Lowest level of a quantum-well structure with 350 meV barriers

In this cross-section the outer rectangles reach to infinity. The inner columns are 4, 8 and 4 nm wide, and the inner rows, from the top, 6 and 6 nm high.

  1   [2]   3    4    5
  6   [7]  [8]  [9]  10
 11   12  [13] [14]  15
 16   17  [18]  19   20

Brackets mark the well material, with V = 0 and effective mass m = 0.067. Elsewhere V = 350 meV and m = 0.1. Bound the lowest level E of −∇·c∇ + V in the plane, where c = (38.1/m) meV·nm², and its binding energy below the continuum of the quantum wells. Then bound the probabilities of some well-occupied rectangles.

Bounds, including those on the binding energy and probabilities, are rounded outwards (lower ones down, upper ones up). Gaps, binding energies and the probabilities' ranges come from the printed bounds.

In meV and nm, c = 568.7 in the well and 381.0 outside. Motion along any one column or row costs at least that line's one-dimensional lowest level ε.

line | well widths | ε ≥
column 1, 6, 11, 16 | no well | 350
column 2, 7, 12, 17 | unbounded | 0
column 3, 8, 13, 18 | unbounded | 0
column 4, 9, 14, 19 | 12 nm | 24.5
column 5, 10, 15, 20 | no well | 350
row 1, 2, 3, 4, 5 | 4 nm | 110
row 6, 7, 8, 9, 10 | 16 nm | 15.3
row 11, 12, 13, 14, 15 | 12 nm | 24.5
row 16, 17, 18, 19, 20 | 8 nm | 45.3

The outermost lines put the continuum's edge between 45.3919 and 45.3920. With ε as the potential along the other axis, and the smaller c throughout, the adiabatic bound is E ≥ 13.7 by columns and 31.4 by rows. Hard walls around a 12×12 nm rectangle give E ≤ 568.7×π²/72 ≤ 78.0, too high to show binding.

Hersch's method gives each shared border its own number p, and adds p∫ψ² over that border to the energy on one side and −p∫ψ² on the other, which changes nothing in total. Each rectangle then separates into intervals with these Robin coefficients at their ends (c∂ψ/∂n + pψ = 0), and E is at least the lowest rectangle's level. The table gives each interval's two coefficients and its ground state, with rounded constants and coordinates measured within the rectangle, and adds up the exact levels, each rounded down.

rectangle | x ends: ground state | y ends: ground state | level ≥
1 | (open, −335): exp(0.879x) | (−75, open): exp(−0.197y) | 350 − 294.6 − 14.8 = 40.6
2 | (335, 95): sin(0.363x + 0.55) | (−145, open): exp(−0.255y) | 74.7 − 37.0 = 37.7
3 | (−95, −30): cosh(0.263(8−x) − 0.31) | (−330, open): exp(−0.866y) | 350 − 26.5 − 285.9 = 37.6
4 | (30, 255): sin(0.335(4−x) + 0.46) | (−365, open): exp(−0.958y) | 350 + 42.6 − 349.7 = 42.9
5 | (−255, open): exp(−0.669x) | (−230, open): exp(−0.604y) | 350 − 170.7 − 138.9 = 40.4
6 | (open, −360): exp(0.945x) | (280, 75): sin(0.296y + 0.38) | 350 − 340.2 + 33.3 = 43.1
7 | (360, −100): sin(0.0430x + 0.068) | (130, 145): cos(0.254y − 0.73) | 1.0 + 36.5 = 37.5
8 | (100, 55): cos(0.167x − 0.81) | (−10, 330): sin(0.193(6−y) + 0.32) | 15.8 + 21.2 = 37.0
9 | (−55, 350): sin(0.202(4−x) + 0.32) | (−35, 365): sin(0.160(6−y) + 0.24) | 23.1 + 14.5 = 37.6
10 | (−350, open): exp(−0.919x) | (−25, 230): sin(0.153(6−y) + 0.25) | 350 − 321.6 + 8.9 = 37.3
11 | (open, −200): exp(0.525x) | (0, −280): cosh(0.735y) | 350 − 105.0 − 205.9 = 39.1
12 | (200, −315): cosh(0.827x + 0.75) | (10, −130): cosh(0.350y + 0.075) | 350 − 260.8 − 46.8 = 42.4
13 | (315, 80): sin(0.220x + 0.38) | (60, 10): cos(0.133y − 0.67) | 27.5 + 10.1 = 37.6
14 | (−80, 355): sin(0.141(4−x) + 0.22) | (190, 35): sin(0.214y + 0.57) | 11.3 + 25.9 = 37.2
15 | (−355, open): exp(−0.932x) | (300, 25): sin(0.252y + 0.31) | 350 − 330.8 + 24.2 = 43.4
16 | (open, −345): exp(0.906x) | (open, 0): 1 | 350 − 312.5 = 37.5
17 | (345, −345): exp(0.906x) | (open, −10): exp(0.0262y) | 350 − 312.5 − 0.3 = 37.2
18 | (345, 285): sin(0.276x + 0.43) | (open, −60): exp(0.106y) | 43.4 − 6.4 = 37.0
19 | (−285, 170): cosh(0.749(4−x) + 0.69) | (open, −190): exp(0.499y) | 350 − 213.8 − 94.8 = 41.4
20 | (−170, open): exp(−0.446x) | (open, −300): exp(0.787y) | 350 − 75.9 − 236.3 = 37.8

Hence E ≥ 37.0, set by rectangles 8 and 18. Subdividing tightens this. Each row below uses the optimal p on its grid for the lower bound, and Rayleigh–Ritz with piecewise biquadratic functions for the upper one. Those end in exponential tails.

parts per inner side | per open side | numbers p | lower | upper | gap/binding | time
1 | 1 | 31 | 37.45 | 41.00 | 53% | 6 ms
2 | 2 | 142 | 38.28 | 38.86 | 8.6% | 20 ms
4 | 4 | 604 | 38.55 | 38.70 | 2.2% | 60 ms
8 | 8 | 2488 | 38.647 | 38.683 | 0.54% | 0.3 s
16 | 17 | 10676 | 38.6726 | 38.6815 | 0.13% | 1.7 s

It binds by 6.7104 to 6.7194 meV (the table divides by the first), where the adiabatic bound allows 14.0 and the certificate 8.4.

Add a potential ±v where the ground state has probability P. As a trial state it gives E(±v) ≤ E ± vP, so with E ≤ 38.6815, Hersch's lower bounds on E(+v) and E(−v) confine P.

place | v | E(+v) ≥ | E(−v) ≥ | proved range of P | best trial state
13 | 2 | 39.3784 | 37.8983 | 34.8% to 39.2% | 37.0%
8 | 2 | 39.1221 | 38.1497 | 22.0% to 26.6% | 24.3%
18 | 1 | 38.8349 | 38.4467 | 15.3% to 23.5% | 19.4%
14 | 5 | 39.0514 | 38.2165 | 7.3% to 9.3% | 8.3%
the barrier | 5 | 38.7735 | 38.5198 | 1.8% to 3.3% | 2.5%